A ladder of bounds on the lowest ¹A₁, ³A₁ and ³E levels of LiH₄⁵⁺ (trigonal bipyramid, R = 2.5 bohr)

Two electrons move in the continuum around fixed nuclei: Li and H(1) are the poles of a trigonal bipyramid with every edge R, and H(2), H(3) and H(4) go round its equator, where R = 2.5. In atomic units Ĥ = h₁ + h₂ + 1/r₁₂, with h = −∇²/2 − 3/r_Li − 1/r_H(1) − 1/r_H(2) − 1/r_H(3) − 1/r_H(4). Energies omit the nuclear repulsion, 6·1/2.5 + 3·3/2.5 + 3/4.082 ≈ 6.735. The point group is C3v, with Li at (0, 0, 1.46), H(1) at (0, 0, −2.62) and H(2) at (1.44, 0, −0.58) and the others placed by symmetry. In each of the sectors ¹A₁ (totally symmetric), ³A₁ and ³E (transforming like x), the levels are E₀ ≤ E₁ ≤ …, with each multiplet counted once. Enclose E₀.

Bounds are rounded outwards (lower ones and ρ down, upper ones up). Percentage gaps come from the printed numbers.

The simplest bound unites the centres. With the hydrogen-like g_A = −∇²/2 − 7/r_A, h = (3/7)g_Li + (1/7)g_H(1) + (1/7)g_H(2) + (1/7)g_H(3) + (1/7)g_H(4), so dropping the repulsion and filling each g's shells gives at least −49 for singlets (1s²) and −30.625 for triplets (1s 2s). The states of h below −1.24 are counted by the eigenvalues above 1 of its Birman–Schwinger kernel. Expanding that in 1925 Sturmians, with a bound on the rest, shows that eigenvalue number 25 is at most 0.984, so there are only 24: 9×a₁ + 7×e + a₂. Gaussian orbitals |i⟩ approximate those, and 4×a₁ + 2×e more allow for correlation. Bounds on their residuals prove h ≥ Σ eᵢ|i⟩⟨i| − 1.24(1 − P), where P projects on all 32. These are the main ones used below, with their radius about the centre of charge, their mean inverse distance from each kind of centre (which shows where they sit) and their e:

orbital | √⟨r²⟩ | ⟨1/r_Li⟩ | ⟨1/r_H(1)⟩ | ⟨1/r_H(2)⟩ | e
1a₁ | 1.54 | 2.99 | 0.25 | 0.40 | −5.953
2a₁ | 1.49 | 0.59 | 0.42 | 0.67 | −3.285
1e | 1.84 | 0.57 | 0.33 | 0.60 | −2.756
3a₁ | 2.23 | 0.51 | 0.82 | 0.48 | −2.503
2e | 2.2 | 0.66 | 0.32 | 0.52 | −2.259
4a₁ | 2.6 | 0.79 | 0.22 | 0.34 | −2.255
5a₁ | 2.5 | 0.54 | 0.78 | 0.49 | −1.970
3e | 2.5 | 0.40 | 0.33 | 0.46 | −1.864
4e | 3.3 | 0.35 | 0.35 | 0.37 | −1.567

¹A₁ has 13·14/2 (a₁⊗a₁) + 9·10/2 (e⊗e) + 1·2/2 (a₂⊗a₂) = 137 configurations. ³A₁ has 13·12/2 (a₁⊗a₁) + 9·8/2 (e⊗e) = 114 configurations. ³E has 13·9 (a₁⊗e) + 9·8/2 (e⊗e) + 9·1 (e⊗a₂) = 162 configurations. Without repulsion a configuration has its bare energy, the sum of its e. A state with an electron outside P is only known to lie above −5.953 − 1.24 = −7.193, a ceiling on every bound from these orbitals. Bazley's projection restores part of the repulsion: by Cauchy–Schwarz, 1/r₁₂ is at least the operator that is (Q r₁₂ Q)⁻¹ on a set Q of configurations and 0 elsewhere, so that replacement lowers every level.

Alone in Q, a configuration is lifted by 1/⟨r₁₂⟩, which is less than its true ⟨1/r₁₂⟩, while the others stay at their bare energies. The lowest few are:

sector | configuration | bare | ⟨r₁₂⟩ | bare + 1/⟨r₁₂⟩ | ⟨1/r₁₂⟩
¹A₁ | (1a₁)² | −5.953 − 5.953 = −11.906 | 0.7323 | −10.54 | 1.87
¹A₁ | 1a₁ 2a₁ | −5.953 − 3.285 = −9.238 | 2.170 | −8.78 | 0.589
¹A₁ | 1a₁ 3a₁ | −5.953 − 2.503 = −8.456 | 2.993 | −8.12 | 0.506
¹A₁ | 1a₁ 4a₁ | −5.953 − 2.255 = −8.208 | 1.799 | −7.65 | 0.773
³A₁ | 1a₁ 2a₁ | −5.953 − 3.285 = −9.238 | 2.212 | −8.79 | 0.523
³A₁ | 1a₁ 3a₁ | −5.953 − 2.503 = −8.456 | 3.028 | −8.13 | 0.438
³A₁ | 1a₁ 4a₁ | −5.953 − 2.255 = −8.208 | 1.859 | −7.67 | 0.648
³A₁ | 1a₁ 5a₁ | −5.953 − 1.970 = −7.923 | 3.103 | −7.60 | 0.444
³E | 1a₁ 1e | −5.953 − 2.756 = −8.709 | 2.170 | −8.25 | 0.545
³E | 1a₁ 2e | −5.953 − 2.259 = −8.212 | 2.185 | −7.75 | 0.593
³E | 1a₁ 3e | −5.953 − 1.864 = −7.817 | 2.824 | −7.46 | 0.401
³E | 1a₁ 4e | −5.953 − 1.567 = −7.520 | 3.483 | −7.23 | 0.354

With Q made of all configurations of the lowest orbitals (24 s in all), each sector's first two levels are bounded as follows:

orbitals | size of Q in ¹A₁ | E₀ ≥ | E₁ ≥ | size of Q in ³A₁ | E₀ ≥ | E₁ ≥ | size of Q in ³E | E₀ ≥ | E₁ ≥
1 | 1 | −10.541 | −9.238 | 0 | −9.238 | −8.456 | 0 | −8.709 | −8.212
2 | 3 | −10.530 | −8.768 | 1 | −8.786 | −8.456 | 0 | −8.709 | −8.212
4 | 4 | −10.529 | −8.766 | 1 | −8.786 | −8.456 | 2 | −8.249 | −8.212
5 | 7 | −10.520 | −8.750 | 3 | −8.773 | −8.208 | 3 | −8.249 | −8.212
8 | 13 | −10.500 | −8.748 | 7 | −8.770 | −8.094 | 9 | −8.243 | −7.817
12 | 27 | −10.483 | −8.738 | 18 | −8.763 | −8.078 | 21 | −8.242 | −7.688
19 | 49 | −10.479 | −8.737 | 36 | −8.762 | −8.075 | 57 | −8.235 | −7.676
24 | 74 | −10.474 | −8.736 | 57 | −8.761 | −8.075 | 91 | −8.234 | −7.670
28 | 103 | −10.454 | −8.732 | 83 | −8.759 | −8.072 | 124 | −8.232 | −7.669
32 | 137 | −10.344 | −8.724 | 114 | −8.755 | −8.066 | 162 | −8.228 | −7.648

For a normalized ψ of K symmetrized correlated Gaussians, λ = ⟨Ĥ⟩ is an upper bound and r = (Ĥ − λ)ψ is the residual. If λ < ρ ≤ E₁, then (Ĥ − E₀)(Ĥ − ρ) ≥ 0, which gives Temple's E₀ ≥ λ − ‖r‖²/(ρ − λ). Even with half its kinetic energy, h is certified to stay above −12.8. So with T the electrons' kinetic energy and any s > 0, Ĥ + c ≥ (T + s)/2 for c = 25.6 + s/2. Dividing the product by Ĥ + c discounts the residual's short wavelengths, and gives the weighted bound E₀ ≥ λ − μ(ρ + c)/(ρ − λ) for a certified μ ≥ 2⟨r|(T + s)⁻¹|r⟩. Both norms are rounded up far enough to cover the rounding of λ.

¹A₁ has ρ = −8.724, s = 5 and c = 28.1:

K | λ | ‖r‖² | μ | Temple's bound | weighted bound | seconds
2 | −9.994 | 35.7 | 0.398 | −38.2 | −16.067 | 0.09
4 | −10.143 | 23.1 | 0.109 | −26.5 | −11.632 | 0.2
8 | −10.182 | 11.1 | 0.0222 | −17.80 | −10.478 | 0.4
16 | −10.1914 | 5.57 | 0.00229 | −13.99 | −10.2217 | 1.1
32 | −10.19236 | 2.29 | 0.000275 | −11.76 | −10.19599 | 3.3
64 | −10.192468 | 0.835 | 1.84×10⁻⁵ | −10.762 | −10.192711 | 13
128 | −10.1924746 | 0.397 | 2.38×10⁻⁶ | −10.463 | −10.1925061 | 46

In the last row ρ − λ = 1.4684746, so the weighted bound subtracts 2.38×10⁻⁶·19.376/1.4684746 ≤ 0.0000315.

³A₁ has ρ = −8.066, s = 5 and c = 28.1:

K | λ | ‖r‖² | μ | Temple's bound | weighted bound | seconds
4 | −8.694 | 16.9 | 0.0886 | −35.7 | −11.521 | 0.2
8 | −8.727 | 11.1 | 0.0286 | −25.6 | −9.594 | 0.3
16 | −8.743 | 5.06 | 0.00861 | −16.22 | −8.998 | 0.8
32 | −8.7473 | 2.50 | 0.00171 | −12.42 | −8.7976 | 2.1
64 | −8.74799 | 1.05 | 0.000178 | −10.29 | −8.75322 | 8.2
128 | −8.748056 | 0.444 | 1.67×10⁻⁵ | −9.400 | −8.748547 | 35
256 | −8.7480617 | 0.246 | 2.42×10⁻⁶ | −9.109 | −8.7481328 | 150

In the last row ρ − λ = 0.6820617, so the weighted bound subtracts 2.42×10⁻⁶·20.034/0.6820617 ≤ 0.0000711.

³E has ρ = −7.648, s = 10 and c = 30.6:

K | λ | ‖r‖² | μ | Temple's bound | weighted bound | seconds
2 | −8.008 | 23.6 | 0.293 | −73.6 | −26.689 | 0.08
4 | −8.156 | 16.8 | 0.0870 | −41.3 | −12.087 | 0.2
8 | −8.198 | 11.1 | 0.0275 | −28.4 | −9.346 | 0.4
16 | −8.213 | 4.73 | 0.00615 | −16.59 | −8.463 | 0.9
32 | −8.2170 | 3.06 | 0.00144 | −13.60 | −8.2751 | 2.7
64 | −8.21774 | 1.10 | 0.000193 | −10.15 | −8.22552 | 9.1
128 | −8.21782 | 0.626 | 3.63×10⁻⁵ | −9.32 | −8.21929 | 36

In the last row ρ − λ = 0.56982, so the weighted bound subtracts 3.63×10⁻⁵·22.952/0.56982 ≤ 0.00147.

Here are the lower bounds together. In brackets is each one's gap to the best upper bound, relative to the ionization energy (the ion's ground energy, from a separate trial function, less this level's upper bound: −5.951 + 10.192 = 4.241 for ¹A₁, −5.951 + 8.748 = 2.797 for ³A₁, −5.951 + 8.217 = 2.266 for ³E).

method | ¹A₁ | ³A₁ | ³E
united centres | −49 (915%) | −30.625 (782%) | −30.625 (989%)
bare | −11.906 (40%) | −9.238 (18%) | −8.709 (22%)
Bazley, one configuration | −10.541 (8.2%) | −8.786 (1.4%) | −8.249 (1.4%)
Bazley, 32 orbitals | −10.344 (3.6%) | −8.755 (0.25%) | −8.228 (0.45%)
Temple | −10.463 (6.4%) | −9.109 (13%) | −9.32 (49%)
weighted | −10.1925061 (0.00074%) | −8.7481328 (0.0025%) | −8.21929 (0.065%)
E₀ ∈ | [−10.1925061, −10.1924746] | [−8.7481328, −8.7480617] | [−8.21929, −8.21782]

³A₁ − ¹A₁ is in [1.4443418, 1.4444444], and the first row whose bound on ³A₁ proves that order is "bare". ³E − ¹A₁ is in [1.9731846, 1.9746861], and the first row whose bound on ³E proves that order is "bare". Adding at least 6.734 for the centres puts ¹A₁ above −3.459, at least 3.763 above separated ground-state Li⁺ + H⁺ + H⁺ + H⁺ + H⁺ (at most −(3 − 5/16)² ≤ −7.222, by a screened 1s² trial function). Adding at least 6.734 for the centres puts ³A₁ above −2.015, at least 2.985 above separated ground-state Li²⁺ + H + H⁺ + H⁺ + H⁺ (−9/2 − 1/2 = −5). The lowest triplet is ³A₁, as the same methods give ³E ≥ −8.21929 and at least −7.193 in every other sector. The last trial functions have these means, which are not bounds (Σ runs over the electrons, and equivalent centres are averaged):

state | kinetic energy | r₁₂ | 1/r₁₂ | Σ1/r_Li | Σ1/r_H(1) | Σ1/r_H(2)
¹A₁ | 7.204 | 0.876 | 1.551 | 5.336 | 0.496 | 0.814
³A₁ | 5.209 | 2.48 | 0.455 | 3.483 | 0.727 | 1.079
³E | 5.465 | 2.53 | 0.444 | 3.439 | 0.617 | 1.064